A static Holstein distortion of the Kondo lattice model on the ladder with unequal legs at n = 1

Spin-½ electrons move on an infinite one-dimensional lattice with sites A, B, C and D in each cell. Each site i also has a localized spin ½, labelled i′. Each cell's bonds, with the far end's cell offset in brackets, are of three types:
  α (one leg): A–C, C–A(1), with t = 1
  β (the other leg): B–D, D–B(1), with t = 0.7
  γ (rungs): A–B, C–D, with t = 0.5
Each site has three bonds.

  H = −Σ_bonds t T_ij + Σ_sites J_K S_i·S_i′,

with q_i = n_i − 1, T_ij = Σ_σ (c†_iσ c_jσ + h.c.) and S_i the spin at i. Here J_K = −2. There is n = 1 electron per site, and e is the ground-state energy per site. A static distortion adds u n_i to H on A, and subtracts it on C, at an elastic cost Ku² per site, with |u| ≤ 4. For which K does the minimum of Φ = e(u) + Ku² provably lie at u ≠ 0, and where?

Bounds on e, Φ and |u| are rounded outwards (lower ones down, upper ones up), and the limits on K down. Gaps come from the printed numbers.

Lower bounds come from Anderson's argument. In a symmetry-averaged state equivalent terms have equal means, so one cell of H − μ Σ q_i has the same mean as any cluster operator h with the same total coefficient for each type of term. That mean is at least the lowest level of h over all particle numbers, or the sum of these if several clusters share h. The equivalent sites are A ~ C and B ~ D. At u ≠ 0 only the symmetries that keep the distortion count, so some types split. The coefficients are optimized on the sites A0 B0 C0 (I) and B0 C0 D0 (II), and then on A0 B0 C0 D0 A1, there with T_ij and S_i·S_j allowed on further pairs, in 4 s a point. Sites are named by position, so B1 is site B of cell 1. Upper bounds are from matrix-product states of bond dimension up to 56. The gap between the two is given relative to the energy 0.795 that the undistorted trial state gains over uncorrelated sites, filled at random so as to minimize just the on-site terms. At u = 0 these have energy −0.500.

At u = 0, with sites numbered from 1 as listed, the coefficients on three sites round to
  h on I = −2 T_13 − 0.58 T_12 − 3.84 S_1·S_1′ − 0.16 S_3·S_3′.
  h on II = −1.4 T_13 − 0.42 T_23 − 0.43 S_1·S_1′ − 3.57 S_3·S_3′.
With 0, 1, 2, … electrons the lowest levels are about 0.00, −2.63, −4.404, −4.405, −4.404, −2.63, 0.00 on I; 0.00, −2.01, −3.221, −3.224, −3.221, −2.01, 0.00 on II. The proved minima give e ≥ [−4.4055 − 3.2238]/4 ≥ −1.908.

At u = 2, the coefficients on three sites, at μ = −0.61, round to
  h on I = −2 T_13 − 0.5 T_12 − 2 S_1·S_1′ − 2 S_3·S_3′ + 2.61 q_1 − 1.29 q_3 + 0.04 q_2.
  h on II = −1.4 T_13 − 0.5 T_23 − 2 S_1·S_1′ − 2 S_3·S_3′ − 0.1 q_2 + 0.57 q_1 + 0.61 q_3.
The levels are about −1.36, −4.01, −5.773, −5.773, −5.771, −2.65, 1.36 on I; −1.08, −2.49, −3.27, −3.319, −3.321, −1.46, 1.08 on II. The proved minima give e ≥ [−5.7735 − 3.3208]/4 ≥ −2.274.

The table's other lower bounds, including all those on 5 sites, come from separate certificates that are not shown. Unless stated otherwise, what follows uses the better lower bound in each row.
u | lower bound, 3 sites | lower bound, 5 sites | upper bound | gap
0 | −1.908 | −1.584 | −1.295 | 36%
0.25 | −1.921 | −1.614 | – | –
0.5 | −1.939 | −1.633 | −1.324 | 39%
1 | −2.011 | −1.724 | −1.432 | 37%
1.5 | −2.125 | −1.870 | −1.598 | 34%
2 | −2.274 | −2.056 | −1.791 | 33%
2.5 | −2.448 | −2.263 | −2.001 | 33%
3 | −2.641 | −2.482 | −2.222 | 33%
4 | −3.062 | −2.939 | – | –

The lattice distorts if some trial state has Φ below the lower bound at u = 0:
  u = 0.5: −1.324 is too high
  u = 1: −1.432 is too high
  u = 1.5: (−1.584 + 1.598)/1.5² proves it for K < 0.006
  u = 2: (−1.584 + 1.791)/2² proves it for K < 0.051
  u = 2.5: (−1.584 + 2.001)/2.5² proves it for K < 0.066
  u = 3: (−1.584 + 2.222)/3² proves it for K < 0.070
So u ≠ 0 for every K < 0.070. The bound from three sites would reach K < 0.034. If the trial energy at u = 0 were exact, the limit would be 0.137.

A symmetry reverses u, and e is concave in u since H is linear in it. So between grid points e lies above the chords of the lower bounds. At K = 0.057 the best trial state has Φ ≤ −2.222 + 0.057 × 3² ≤ −1.709.
range of u | slope of the chord | Φ is at least | verdict
0 to 0.25 | −0.12 | −1.611 | excluded
0.25 to 0.5 | −0.076 | −1.619 | excluded
0.5 to 1 | −0.182 | −1.667 | excluded
1 to 1.5 | −0.292 | −1.742 | possible
1.5 to 2 | −0.372 | −1.828 | possible
2 to 2.5 | −0.414 | −1.907 | possible
2.5 to 3 | −0.438 | −1.969 | possible
3 to 4 | −0.457 | −2.027 | possible
Solving for the crossings, and rounding outwards, leaves 1.25 ≤ |u| ≤ 4.

At K = 0.039, u = 3 gives Φ ≤ −1.871, which leaves 1.86 ≤ |u| ≤ 4. At K = 0.1, u = 2 gives Φ ≤ −1.391, which leaves |u| ≤ 3.85. At K = 0.4, u = 0 gives Φ ≤ −1.295, which leaves |u| ≤ 1.06.